Moment hierarchy for the spin-1/2 Heisenberg model on the anisotropic triangular lattice, J = (1, 0.5)

Spins 1/2 sit on the infinite anisotropic triangular lattice. Its 2D cell has one site (A), and A(0,1) is A shifted by (0,1) cells. Each cell's three bonds form two symmetry classes:
class 1, J₁ = 1: A–A(0,1), A–A(1,−1) (making a connected net)
class 2, J₂ = 0.5: A–A(1,0) (making chains)
H = Σ J Sᵢ·Sⱼ counts each bond once, with ħ = 1. Bound the ground-state energy per site, e.

Bounds and proved ranges are rounded outwards (lower ends down, upper ends up), and a tiny safety margin can shift even round values. Gaps and percentages come from the printed numbers.

Let c₁, c₂ be the means of ⟨S·S⟩ over each class. Then e = 2c₁ + 0.5 c₂. Squares give a first bound. Their four-spin terms cancel by S×S = iS, and an unbonded pair is given its extreme S·S.
Let S be A's spin, and L₁ the sum over A(0,1), A(0,−1), A(1,−1), A(−1,1) and L₂ the sum over A(1,0), A(−1,0). For U = −2.8 S − 0.5 L₁ − 0.1 L₂ + iS×(L₁ + 0.3 L₂) and V = 1.4 + S·(L₁ + 0.3 L₂),
  0 ≤ U†·U + V² = 7.84 + 9.2 S·L₁ + 2.93 S·L₂ + L₁² + 0.55 L₁·L₂ + 0.0775 L₂².
On average S·L₁ = 4c₁, S·L₂ = 2c₂, L₁² ≤ 5 + 4c₂, L₁·L₂ ≤ 1 + 4c₁ and L₂² ≤ 2, so 39c₁ + 9.86 c₂ ≥ −13.545.
Multiplying by 2/39 gives e ≥ −0.69462 + R, with the remainder R = −0.00565 c₂ (rounded away from zero). Since c₂ ≤ 1/4, R ≥ −0.00142. So e ≥ −0.6961.

Any state bounds e from above. These repeat a unit along the given cell vectors, perhaps with commuting or disjoint gates on top, so that interval arithmetic can evaluate them on the infinite lattice.
optimized unit | repeated by | e ≤
two unentangled spins | (1,0) (1,−2) | −0.375 + 10⁻⁶
two spins with 6 commuting gates exp(−iθSᶻSᶻ), one a bond, in local axes | (1,0) (1,−2) | −0.5336
one 16-site cluster | (4,−4) (2,2) | −0.5325
one 16-site cluster joined by three 4-site gates | (4,−4) (2,2) | −0.5663

The matrix ⟨P†Q⟩ over any list of operators is positive semidefinite in every state. A ground state averaged over symmetries keeps its energy, so entries can be equated under translations and 4 point operations, and many vanish or coincide by spin symmetries and time reversal. Optimizing over the remaining entries, or moments, is a semidefinite program, whose dual certificate is verified in interval arithmetic. The list is centred on A, with 1 included, and reach is the sum of an operator's sites' distances from the centre, in bonds. For example, with A, A(0,1), A(1,0) as sites 0 to 2, the matrix's real part, summed over components, includes
P \ Q | S₀ | S₁ | S₂ | iS₀×S₁ | iS₀×S₂
S₀ | 3/4 | c₁ | c₂ | −c₁ | −c₂
S₁ | c₁ | 3/4 | c₁ | c₁ | 0
S₂ | c₂ | c₁ | 3/4 | 0 | c₂
iS₀×S₁ | −c₁ | c₁ | 0 | 3/8 − (1/2)c₁ | (1/2)c₁
iS₀×S₂ | −c₂ | 0 | c₂ | (1/2)c₁ | 3/8 − (1/2)c₂

rung | operators added (how many) | moments | e ≥ | relative gap to −0.5663 | uncertified c₁, c₂ | seconds
1 | Sᵢ to reach 1 (7) | 6 | −1.1251 | 99% | −0.75, 0.75 | <0.1
2 | Sᵢ to reach 4 (61) | 60 | −1.1251 | 99% | −0.75, 0.75 | <0.1
3 | Sᵢ·Sⱼ on bonds to reach 4 (42) | 124 | −0.7501 | 32% | −0.38, 0.00 | <0.1
4 | Sᵢ×Sⱼ on bonds to reach 5 (72) | 360 | −0.6173 | 9.0% | −0.34, 0.13 | 0.4
5 | rank-2 SᵢSⱼ on bonds to reach 4 (42) | 360 | −0.6173 | 9.0% | −0.34, 0.13 | 0.5
6 | products of spins two steps apart to reach 3 (135) | 1003 | −0.6118 | 8.0% | −0.34, 0.13 | 2
7 | three-spin products to reach 2 (60) | 1296 | −0.6030 | 6.5% | −0.34, 0.14 | 3
8 | Sᵢ to reach 5 (91); Sᵢ·Sⱼ on bonds to reach 10 (240); rank-2 SᵢSⱼ on bonds to reach 5 (72); three-spin products to reach 5 (396) | 6996 | −0.5962 | 5.3% | −0.34, 0.15 | 180
Rank 2 is the symmetric traceless part of the tensor product, and pairs two steps apart get all three products. Three-spin products live on connected triples, as Sᵢ(Sⱼ·Sₖ) and Sᵢ·(Sⱼ×Sₖ). The levels of a bond require −c₂ ≥ −0.25, but rungs 1 and 2 have −0.75 and −0.75. Rung 3 has 0.00.

Starting from rung 7's −0.6030, each group of operators is either dropped or extended by one shell, and the extensions' gains were used to choose rung 8:
operators | e ≥ if dropped | next reach (how many) | moments | e ≥ if extended
Sᵢ | −0.6138 | 5 (91) | 1581 | −0.6025
Sᵢ·Sⱼ on bonds | −0.6033 | 5 (72) | 1419 | −0.6029
Sᵢ×Sⱼ on bonds | −0.6153 | 6 (90) | 1439 | −0.6029
rank-2 SᵢSⱼ on bonds | −0.6030 | 5 (72) | 1419 | −0.6030
products of spins two steps apart | −0.6061 | 4 (261) | 1921 | −0.6021
three-spin products | −0.6118 | 3 (156) | 1648 | −0.5995
Dropping Sᵢ×Sⱼ on bonds costs most, 0.0123 or 34% of that rung's gap. Of the extensions that were run, that of three-spin products gains most, 0.0035 or 9.5% of that rung's gap. Adding Sᵢ·Sⱼ on bonds gained 0.375 at first, but only 0.0003 of that is lost by dropping them now.

Rung 8 raises the −0.6961 worked out above to −0.5962, with a separate certificate that isn't printed. So −0.5962 ≤ e ≤ −0.5663, which is 0.1913 to 0.2212 below the unentangled state's −0.375. Diagonalizing 18 sites with periods (5,−2) (1,−4) gives an uncertified −0.6050, which the lower bound rules out for the infinite lattice. Minimizing and maximizing a mean under rung 7 and e ≤ −0.5663 bounds it too.
symmetry-averaged mean | rung 8, uncertified | best trial state | proved range
c₁ | −0.335 | −0.328 | −0.347 to −0.271
c₂ | 0.149 | 0.178 | −0.045 to 0.229
S·S on A–A(1,1) (2 steps) | −0.085 | not run | −0.226 to 0.142
S·S on A–A(1,−2) (2 steps) | 0.199 | not run | 0.079 to 0.245
S·S on A–A(2,1) (3 steps) | −0.069 | not run | ≥ −0.272
S·S on A–A(1,2) (3 steps) | 0.073 | not run | ≥ −0.254
S·S on A–A(2,2) (4 steps) | 0.077 | not run | not run

At other values of the spin S, rung 7 and a state with commuting gates, its repeating unit and angles chosen afresh for each row, give these bounds, beside the rung's uncertified means, all divided by S²:
S | e/S² ≥ | e/S² ≤ | relative gap | c₁ | c₂ | S·S on A–A(1,1)
1 | −1.9443 | −1.8030 | 7.8% | −1.15 | 0.69 | −0.47
3/2 | −1.7905 | −1.6984 | 5.4% | −1.09 | 0.78 | −0.61
2 | −1.7156 | −1.6474 | 4.1% | −1.06 | 0.83 | −0.69
5/2 | −1.6714 | −1.6172 | 3.4% | −1.05 | 0.86 | −0.75
3 | −1.6422 | −1.5973 | 2.8% | −1.04 | 0.88 | −0.78